Ground-state energy of soft matter in 3 dimensions with the soft-core repulsion 1/(1 + r¹²)

Identical classical particles lie in 3 dimensions at mean density 1, with the pair energy v(r) = 1/(1 + r¹²). They may coincide. Bound e₀, the infimum of the energy per particle e over all periodic configurations, with any cell and any number of particles in it.

Bounds are rounded outwards (lower ones down, upper ones up). Unless stated otherwise, gaps come from the printed bounds.

Poisson summation gives, for any smooth and rapidly falling radial h,
e = [ĥ(0) − h(0)]/2 + ½ Σ n (v − h)(r) + ½ Σ m ĥ(k),
where n is the mean number of partners at distance r, m ≥ 0 is the Bragg intensity at |k| > 0 (1 for each reciprocal vector of a lattice), and transforms use exp(−2πik·x). The first term is Cohn and Kumar's bound if h ≤ v and ĥ ≥ 0. Numerically v̂(0) = 4.653, and v̂ dips to −0.27 at k = 0.88, so h = v isn't allowed. The bcc crystal has its first Bragg shell at 1.122, and putting that at the dip would take (1.122/0.88)³ = 2.1 particles per site.

The best trial crystal from a wider scan, and four of its rivals, with each pair on a site costing v(0) = 1. Both v and e use the unrounded r, and e covers all shells, with the tail bounded.
crystal | per site | first three r (n) on other sites | v(r) | e, at most
fcc | 2 | 1.414 (24), 2 (12), 2.449 (48) | 0.0154, 0.000244, 2.14×10⁻⁵ | 0.6867
ideal hcp | 2 | 1.414 (24), 2 (12), 2.309 (4) | 0.0154, 0.000244, 4.34×10⁻⁵ | 0.6867
bcc | 2 | 1.375 (16), 1.587 (12), 2.245 (24) | 0.0215, 0.00389, 6.10×10⁻⁵ | 0.6962
fcc | 3 | 1.619 (36), 2.289 (18), 2.804 (72) | 0.00308, 4.82×10⁻⁵, 4.23×10⁻⁶ | 1.056
ideal hcp | 3 | 1.619 (36), 2.289 (18), 2.644 (6) | 0.00308, 4.82×10⁻⁵, 8.58×10⁻⁶ | 1.056
Thick alternating slabs of two crystals do better: fcc with 2 per site (volume 0.98 per particle, e ≤ 0.70213) and fcc with 1 per site (volume 1.47 per particle, e ≤ 0.30844). The lever rule gives them 47/49 and 2/49 of the particles, so e₀ ≤ 0.6861.

A certificate of degree 3. With x = 0.6πr² and y = πk²/0.6, the transform takes x, x², x³ times e⁻ˣ to 1.5 − y, 3.75 − 5y + y², 13.125 − 26.25y + 10.5y² − y³ times 0.6^(−3/2) e⁻ʸ. So
h = (0.998 + 0.157x + 0.0181x² − 0.023x³) e⁻ˣ has
ĥ = 0.6^(−3/2) (0.9995 + 0.35625y − 0.2234y² + 0.023y³) e⁻ʸ.
Interval arithmetic proves h ≤ v and ĥ ≥ 0. It's nearly tight at r = 0 (v = 1.000, h = 0.9980), r = 1.35 (v = 0.02656, h = 0.02637) and k = 1.02 (ĥ = 0.00027). With ĥ(0) = 2.1506 it gives e₀ ≥ 0.57.

Higher degrees, verified in the same way, with the best of five widths. Gaps are relative to the upper bound. The shells (uncertified) are the first with a weight over 0.001 in the relaxed optimum, the cheapest n, m ≥ 0 that obey Poisson's formula to that degree. No configuration need have them.
degree | x/πr² | r (n) | k (m) | lower bound | gap | seconds (for that width)
3 | 0.6 | 0 (0.55), 1.354 (24) | 1.025 (17.2) | 0.581 | 15% | 0.04
7 | 0.6 | 0 (0.65), 1.354 (22.5), 2.291 (60) | 0.968 (13.7), 1.686 (56.3) | 0.6174 | 10% | 0.06
15 | 1 | 0 (0.67), 1.354 (22.4), 2.223 (42.8) | 0.963 (13.4), 1.58 (25.4) | 0.6215 | 9.4% | 0.1
27 | 0.6 | 0 (0.67), 1.354 (22.3), 2.218 (41.5) | 0.963 (13.4), 1.578 (24.9) | 0.6217 | 9.4% | 0.2
41 | 1 | 0 (0.67), 1.354 (22.4), 2.219 (41.5) | 0.963 (13.4), 1.577 (24.9) | 0.6217 | 9.4% | 0.2
So 0.6217 ≤ e₀ ≤ 0.6861.

The gap, from unrounded values, shell by shell in the best trial state (within a slab, m is multiplied by its density):
crystal, per site | shell | n or m | share of gap
fcc, 2 | r = 0 | 1 | under 0.1%
fcc, 2 | r = 1.405 | 24 | 15.0%
fcc, 2 | k = 0.872 | 8.16 | 51.2%
fcc, 2 | k = 1.007 | 6.12 | 4.1%
fcc, 1 | r = 1.276 | 12 | 1.7%
fcc, 1 | r = 1.805 | 6 | 0.6%
fcc, 1 | k = 0.96 | 5.44 | under 0.1%
fcc, 1 | k = 1.108 | 4.08 | 0.6%
The density difference between the slabs, which is intensity near k = 0, supplies 11.4%. Farther shells supply 15.4%.

The last h also proves e₀ ≥ 1.1217ρ − 0.5 at every density ρ. If no two particles are closer than r₀, h ≤ v is only needed beyond it, and degree 41 gives e ≥ 0.6458 for r₀ = 0.2, e ≥ 0.6785 for r₀ = 0.3 and e ≥ 0.793 for r₀ = 0.5. So no configuration that keeps all particles 0.5 apart can reach e₀.